Which of these steps are valid? Checking proposed lower bounds for the ²P° energy of Nb³²⁺

In Nb³²⁺, N = 9 electrons move around a fixed nucleus of charge Z = 41. In atomic units their nonrelativistic Hamiltonian is H = Σ h_i + Σ 1/r_ij, with h = −½∇² − Z/r and the second sum over the 36 pairs. We bound E, the lowest energy with total spin S = 1/2, orbital angular momentum L = 1 and odd parity, in the continuum and not just in a basis set. H conserves those and the z components of S and L, so we fix them all. States and levels of H always mean those of this sector. Working is shown rounded, but the final bounds have been verified in interval arithmetic from the exact integrals. Bounds on E are rounded outwards, and other bounds may be too. Some working uses unrounded values, so its last digits may not match, and a number printed as zero may only be small.

Shells and pairs
The levels of h are −Z²/2n², which is −840.5 for the K shell (1s) and −210.125 for the L shell (2s and 2p). Call everything orthogonal to them external, or X. There h ≥ −Z²/18 = −93.4. The lowest occupation of the shells is K²L⁷, with a one-electron energy of −(15/8)Z² = −3151.875. Its only ²P° term comes from the configuration 1s² 2s² 2p⁵. Call it Φ. Here are the hydrogenic pair states, with the mean number of pairs that Φ has in each.
pair | number | ⟨r₁₂⟩ | ⟨1/r₁₂⟩
1s² ¹S | 1 | 0.05335 | 25.62
1s2s ¹S | 1 | 0.1505 | 9.505
1s2s ³S | 3 | 0.1527 | 7.705
1s2p ¹P° | 5/2 | 0.1246 | 10.65
1s2p ³P° | 15/2 | 0.1313 | 9.255
2s² ¹S | 1 | 0.2065 | 6.166
2s2p ¹P° | 5/2 | 0.1641 | 7.848
2s2p ³P° | 15/2 | 0.2172 | 5.445
2p² ¹S | 2/3 | 0.1666 | 8.889
2p² ³P | 6 | 0.1761 | 6.727
2p² ¹D | 10/3 | 0.1723 | 7.591
The pairs 2s² ¹S and 2p² ¹S have the same symmetry. The element between them is 0.04604 for r₁₂.

The upper bound
Summed over the pairs, the repulsion is 25.62 + 9.505 + 3·7.705 + (5/2)·10.65 + (15/2)·9.255 + 6.166 + (5/2)·7.848 + (15/2)·5.445 + (2/3)·8.889 + 6·6.727 + (10/3)·7.591 = 292.5, so the hydrogenic state has the energy −2859.4. With Z − q in place of Z in its orbitals, it has −(15/8)(Z² − q²) + 7.134(Z − q). That is least at q = 1.90, and gives E ≤ −2866.1. Hydrogenic orbitals with the separate charges 40.6 for 1s, 38.9 for 2s and 37.4 for 2p, made orthogonal in order of n, give E ≤ −2869.7.

A valid lower bound to start from
Bazley's inequality says that 1/r₁₂ ≥ Π(Π r₁₂ Π)⁻¹Π for any projector Π on pair states. For each pair we may choose Π according to where the other electrons are, since that commutes with everything that acts on the pair. Take Π to project on the KK, KL or LL pair states, whichever makes the number of K electrons 2. The resulting Hamiltonian conserves the occupation of the shells. With two K electrons, each pair within the K and L shells keeps a repulsion of 1/⟨r₁₂⟩. The exception is 2s² ¹S with 2p² ¹S, whose 2 × 2 matrix has to be inverted. That gives them 5.162 and 6.395, with −1.426 between them. All other pairs keep nothing.

Φ keeps a repulsion of 18.74 + 6.644 + 3·6.548 + (5/2)·8.026 + (15/2)·7.619 + 5.162 + (5/2)·6.095 + (15/2)·4.604 + (2/3)·6.395 + 6·5.680 + (10/3)·5.804 = 234.9, which gives an energy of −2917.0. Each other occupation that occurs in the sector has a floor under its energy.
occupation | one-electron energy ≥ | lowest term | repulsion kept | floor
K²L⁶X | −3035.1 | 1s² 2s² 2p⁴ ³P | 186.3 | −2848.8
K²L⁵X² | −2918.4 | 1s² 2s² 2p³ ⁴S° | 143.4 | −2775.0
Of the remaining occupations that symmetry doesn't rule out, K²L⁴X³ has the lowest floor, −2695.1.
So −2917.1 ≤ E ≤ −2869.7. Here, as exercises, are some proposals for other steps that a proof might take. We set them knowing the answers, and any of them may be wrong on purpose. An operator inequality has to hold in every state, so one test function can refute it, but only an argument can confirm it.

Proposal 1
Sharpen Bazley's inequality for the KL and LL pairs of Φ, by letting a pair that leaves its shells attract with strength κ = 34. Those pairs now lose Δ = 50.8 of their repulsion, and the parts of ψ/r₁₂ that leave their shells have a total squared norm of σ² = 951. The Schur complement cuts the loss to 1/(1/Δ + κ/σ²) = 18.0. Since −2848.8 − κ is still high enough, E ≥ −2884.3.
Check: The inequality for each pair is right. But a state pays κ once for every pair whose removal leaves the same shells as removing one of those pairs from K²L⁷. The lowest floor after paying is that of K²L⁶X, which has eight such pairs, and falls to −2848.8 − 8·34 = −3120.8. So the step is unproved, and that floor is all that it gives.

Proposal 2
Remove the angles, with 1/r₁₂ ≥ 0.75/max(r₁, r₂).
Check: The mean of 1/r₁₂ over directions is 1/max(r₁, r₂), which has the sum 305 in Φ. But the inequality has to hold in every direction. With the electrons on opposite sides at the same radius r, it needs 1/2r ≥ 0.75/r. So the step is false. The coefficient can be at most 1/2.

Proposal 3
Give both ψ = 1s2s ¹S and the excited pair ψ′ = 1s3s ¹S some repulsion, with 1/r₁₂ ≥ 6.27|ψ⟩⟨ψ| + 2.2|ψ′⟩⟨ψ′|.
Check: The mean distances are 0.1505 and 0.3315, whose inverses are 6.64 and 3.02, so each term would be valid alone. But the two states have the same symmetry, and r₁₂ has an element of size 0.0444 between them. The sum is valid exactly if the 2 × 2 matrix of r₁₂ is at most diag(1/6.27, 1/2.2). The diagonal margins are 0.00899 and 0.123, and their geometric mean, 0.0333, has to be at least that element. So the step is false. The second coefficient would have to come down to 1/(0.3315 + 0.0444²/0.00899) = 1.82.

Proposal 4
Raise the floor under external p electrons. Count the p orbitals χ with radial part r² exp(−16r) along with the K and L shells. Then every p orbital orthogonal to all of these has ⟨h⟩ ≥ −61.2.
Check: Made orthogonal to 2p, χ has the weight 0.899 in 3p, at −93.4, and 0.046 in 4p, at −52.5. The combination of those two that is orthogonal to χ has ⟨h⟩ = −(0.046·93.4 + 0.899·52.5)/0.945 = −54.5. In the other direction, an orbital orthogonal to χ has a weight of at most 1 − 0.899 in 3p, and the rest is at −52.5 or above. So ⟨h⟩ ≥ −56.7 is valid, and so is the step.

Proposal 5
By the Pauli principle, the pair state 2p² ¹S holds at most 4/3 pairs.
Check: Φ has 2/3. But pairs aren't fermions. That state is an equal sum over three pairs of spin orbitals, and each of those acts as a quasi-spin ½, up if it is full and down if it is empty. The number of pairs in the state is S₊S₋/3 = (S + M)(S − M + 1)/3. The most is at S = 3/2 and M = 1/2, which is 2p⁴ ¹S, with 2·2/3 = 4/3. So the step is valid.

Proposal 6
Keep part of the repulsion in all the other pair states too. With ψ = 1s2s ³S, V = 1/r₁₂ and Q = 1 − |ψ⟩⟨ψ|, use V ≥ 6.55|ψ⟩⟨ψ| + 0.6QVQ.
Check: Bazley's loss Δ = 7.705 − 1/0.1527 = 1.16 is a Schur complement: it is what the coupling QVψ costs when all of QVQ is there to resist it. With only 0.4 of QVQ left, the cost is Δ/0.4 = 2.89, and it is reached by f = [1 + c(r₁₂ − ⟨r₁₂⟩)]ψ with c = 1/(0.4⟨r₁₂⟩) = 16.4. So ψ can keep up to 4.812, and the step is false.

Proposal 7
Turn a pair term into a one-electron term. If there are n 2p electrons, the number of pairs among them is at least 4.5n − 11.5.
Check: There are n(n − 1)/2 pairs. In Φ that is 10, against 11. Completing the square for any real n would need the constant 5²/2 = 12.5. But n is a whole number, and 4.5n − n(n − 1)/2 is then at most 12.5, which it reaches at n = 5. So the step is false.